Bottom of the lowest band, from local energies, in a tetragonal lattice with space group P4₂

A particle in the infinite continuum has H = −∇² + V, where

V = 0.8 C₁ − 0.8 C₂ − C₃ + 1.5 C₄
C₁ = cos x + cos y
C₂ = cos x cos z − cos y cos z
C₃ = cos x sin z − cos y sin z
C₄ = sin x sin y cos z

The coordinates are the phases bᵢ·r of the cell's reciprocal basis, so ∇² = ∂x² + ∂y² + 0.75∂z², with energies in units of ħ²b₁²/2m. Reciprocal vectors G = (h, j, l) have integer entries, and |G|² = h² + j² + 0.75l². Bound the least energy E₀, which is measured from V's mean.

Bounds are rounded outwards (lower ones down, upper ones up). Percentages come from the printed numbers.

Term by term V ≥ −(0.8×2 + 0.8×2 + 1×2 + 1.5×1) = −6.7, and subdividing the cell proves V ≥ v = −2.57. To improve on E₀ ≥ −2.57, write H = (∇ + ∇S)†·(∇ + ∇S) + ε, with S real and periodic. Here ε = V + ∇²S − |∇S|² is the local energy of exp(−S). The first term is nonnegative and annihilates exp(−S), so min ε ≤ E₀ ≤ max ε (Barta).

Build S from C₁, C₂, C₃ and C₄. Each symmetrized wave C below has −∇²C = tC, so its coefficient in ∇Cᵢ·∇Cⱼ is that in CᵢCⱼ times (tᵢ + tⱼ − t)/2.

wave | t | size at most
C₁ | 1 | 2
C₂ | 1.75 | 2
C₃ | 1.75 | 2
C₄ | 2.75 | 1
C₅ = cos x cos y | 2 | 1
C₆ = cos 2z | 3 | 1
C₇ = sin 2z | 3 | 1
C₈ = cos 2x + cos 2y | 4 | 2
C₉ = cos 2x cos z − cos 2y cos z | 4.75 | 2
C₁₀ = cos 2x sin z − cos 2y sin z | 4.75 | 2
C₁₁ = cos(2x + y) + cos(x − 2y) | 5 | 2
C₁₂ = cos(2x − y) + cos(x + 2y) | 5 | 2
C₁₃ = cos x cos y cos 2z | 5 | 1
C₁₄ = cos x cos y sin 2z | 5 | 1
C₁₅ = cos(2x + y) cos z − cos(x − 2y) cos z | 5.75 | 2
C₁₆ = cos(2x − y) cos z − cos(x + 2y) cos z | 5.75 | 2
C₁₇ = cos 2x cos 2z + cos 2y cos 2z | 7 | 2
C₁₈ = cos 2x sin 2z + cos 2y sin 2z | 7 | 2
C₁₉ = cos 2x cos 2y | 8 | 1
C₂₀ = cos(2x + y) cos 2z + cos(x − 2y) cos 2z | 8 | 2
C₂₁ = cos(2x + y) sin 2z + cos(x − 2y) sin 2z | 8 | 2
C₂₂ = cos(2x − y) cos 2z + cos(x + 2y) cos 2z | 8 | 2
C₂₃ = cos(2x − y) sin 2z + cos(x + 2y) sin 2z | 8 | 2
C₂₄ = cos 2x cos 2y cos 2z | 11 | 1

C₁² = 1 + 2 C₅ + (1/2) C₈, so |∇C₁|² = 1 − (1/2) C₈
C₁C₂ = (1/2) C₉, so ∇C₁·∇C₂ = −(1/2) C₉
C₁C₃ = (1/2) C₁₀, so ∇C₁·∇C₃ = −(1/2) C₁₀
C₁C₄ = −(1/4) C₁₅ + (1/4) C₁₆, so ∇C₁·∇C₄ = (1/4) C₁₅ − (1/4) C₁₆
C₂² = 1/2 − C₅ + (1/2) C₆ + (1/4) C₈ − C₁₃ + (1/4) C₁₇, so |∇C₂|² = 7/8 − (3/4) C₅ + (1/8) C₆ − (1/16) C₈ + (3/4) C₁₃ − (7/16) C₁₇
C₂C₃ = (1/2) C₇ − C₁₄ + (1/4) C₁₈, so ∇C₂·∇C₃ = (1/8) C₇ + (3/4) C₁₄ − (7/16) C₁₈
C₂C₄ = −(1/8) C₁₁ + (1/8) C₁₂ − (1/8) C₂₀ + (1/8) C₂₂, so ∇C₂·∇C₄ = (1/32) C₁₁ − (1/32) C₁₂ + (7/32) C₂₀ − (7/32) C₂₂
C₃² = 1/2 − C₅ − (1/2) C₆ + (1/4) C₈ + C₁₃ − (1/4) C₁₇, so |∇C₃|² = 7/8 − (3/4) C₅ − (1/8) C₆ − (1/16) C₈ − (3/4) C₁₃ + (7/16) C₁₇
C₃C₄ = −(1/8) C₂₁ + (1/8) C₂₃, so ∇C₃·∇C₄ = (7/32) C₂₁ − (7/32) C₂₃
C₄² = 1/8 + (1/8) C₆ − (1/8) C₈ − (1/8) C₁₇ + (1/8) C₁₉ + (1/8) C₂₄, so |∇C₄|² = 11/32 + (5/32) C₆ − (3/32) C₈ + (3/32) C₁₇ − (5/32) C₁₉ − (11/32) C₂₄

For S = s₁C₁ + s₂C₂ + s₃C₃ + s₄C₄, ε has mean −s₁² − 0.875 s₂² − 0.875 s₃² − 0.34375 s₄², and its terms include C₁ times 0.8 − s₁, C₂ times −0.8 − 1.75 s₂, C₃ times −1 − 1.75 s₃ and C₄ times 1.5 − 2.75 s₄.

The coefficients 0.8, −16/35, −4/7 and 6/11 would make ∇²S cancel V. Tuned for a term-by-term estimate, S = −0.37 C₂ − 0.37 C₃ + 0.5 C₄ gives
ε = −0.3255125 + 0.8 C₁ − 0.1525 C₂ − 0.3525 C₃ + 0.125 C₄ + 0.20535 C₅ − 0.0390625 C₆ − 0.034225 C₇ + 0.04055 C₈ + 0.0115625 C₁₁ − 0.0115625 C₁₂ − 0.20535 C₁₄ − 0.0234375 C₁₇ + 0.1197875 C₁₈ + 0.0390625 C₁₉ + 0.0809375 C₂₀ + 0.0809375 C₂₁ − 0.0809375 C₂₂ − 0.0809375 C₂₃ + 0.0859375 C₂₄.
The waves add up to at most 4.4053 in size, so E₀ ≥ −4.731, which is no better than v.

Tuned for the true minimum, S = 0.34 C₁ − 0.29 C₂ − 0.34 C₃ + 0.38 C₄ gives
ε = −0.339975 + 0.46 C₁ − 0.2925 C₂ − 0.405 C₃ + 0.455 C₄ + 0.149775 C₅ − 0.018625 C₆ − 0.02465 C₇ + 0.08381875 C₈ − 0.0986 C₉ − 0.1156 C₁₀ + 0.0068875 C₁₁ − 0.0068875 C₁₂ + 0.023625 C₁₃ − 0.1479 C₁₄ − 0.0646 C₁₅ + 0.0646 C₁₆ − 0.02731875 C₁₇ + 0.086275 C₁₈ + 0.0225625 C₁₉ + 0.0482125 C₂₀ + 0.056525 C₂₁ − 0.0482125 C₂₂ − 0.056525 C₂₃ + 0.0496375 C₂₄.
At (0, π, π/2), ε ≈ −1.062, and subdivision proves −1.109 ≤ ε ≤ 1.01 everywhere.

Since min ε is concave in S, it can be maximized numerically, and then proved by subdivision. The listed waves join S in order of their terms' sizes in the last ε above. The shortfall is measured from the upper end of −0.8316 ≤ E₀ ≤ −0.8315, which Ritz's method and a Schur complement give in 505 fully symmetric functions (the ground state is positive, so it has that symmetry).

waves in S | rounded coefficients of C₁, C₂, C₃, C₄ | E₀ ≥ | relative shortfall | time
C₁, C₂, C₃ and C₄ | 0.34, −0.29, −0.34, 0.38 | −1.108 | 33% | 0.2 s
+ C₉, C₁₀ | 0.33, −0.29, −0.34, 0.38 | −1.106 | 33% (little gain) | 0.2 s
+ C₅, C₈, C₁₈ | 0.42, −0.31, −0.38, 0.38 | −1.023 | 23% | 1.2 s
+ C₁₄, C₁₅, C₁₆, C₂₁, C₂₃ | 0.46, −0.35, −0.43, 0.43 | −0.984 | 18% | 0.5 s
+ C₆, C₇, C₁₁, C₁₂, C₁₃, C₁₇, C₁₉, C₂₀, C₂₂, C₂₄ | 0.47, −0.36, −0.43, 0.45 | −0.895 | 7.6% | 0.6 s
+ 24 more from the previous row's ε | 0.51, −0.39, −0.46, 0.48 | −0.867 | 4.3% | 1.3 s

Second-order perturbation theory gives −0.8²×1/1 − 0.8²×(1/2)/1.75 − 1²×(1/2)/1.75 − 1.5²×(1/8)/2.75 ≈ −1.211, which is provably too low, by about 46% of |E₀|.

Scale V by λ, and compare the first row's bound and relative shortfall with those of the Schur complement on the 7 functions of least t, which lowers λV among the rest to a floor proved afresh for each λ. Barta's bounds use the unrounded coefficients.

λ | E₀ at most | floor of λV | rounded coefficients in S | Barta | Schur
0.25 | −0.07247 | −0.641 | 0.16, −0.10, −0.12, 0.12 | −0.1303 (80%) | −0.07261 (0.19%)
1 | −0.8315 | −2.57 | 0.34, −0.29, −0.34, 0.38 | −1.108 (33%) | −0.904 (8.7%)
4 | −5.95 | −10.3 | 0.61, −0.70, −0.82, 0.95 | −6.71 (13%) | −9.36 (57%)
16 | −32.0 | −41 | 1.2, −1.5, −1.8, 2.1 | −33.3 (4.1%) | −47.3 (48%)

Barta's bound is the higher only at λ = 4 and 16.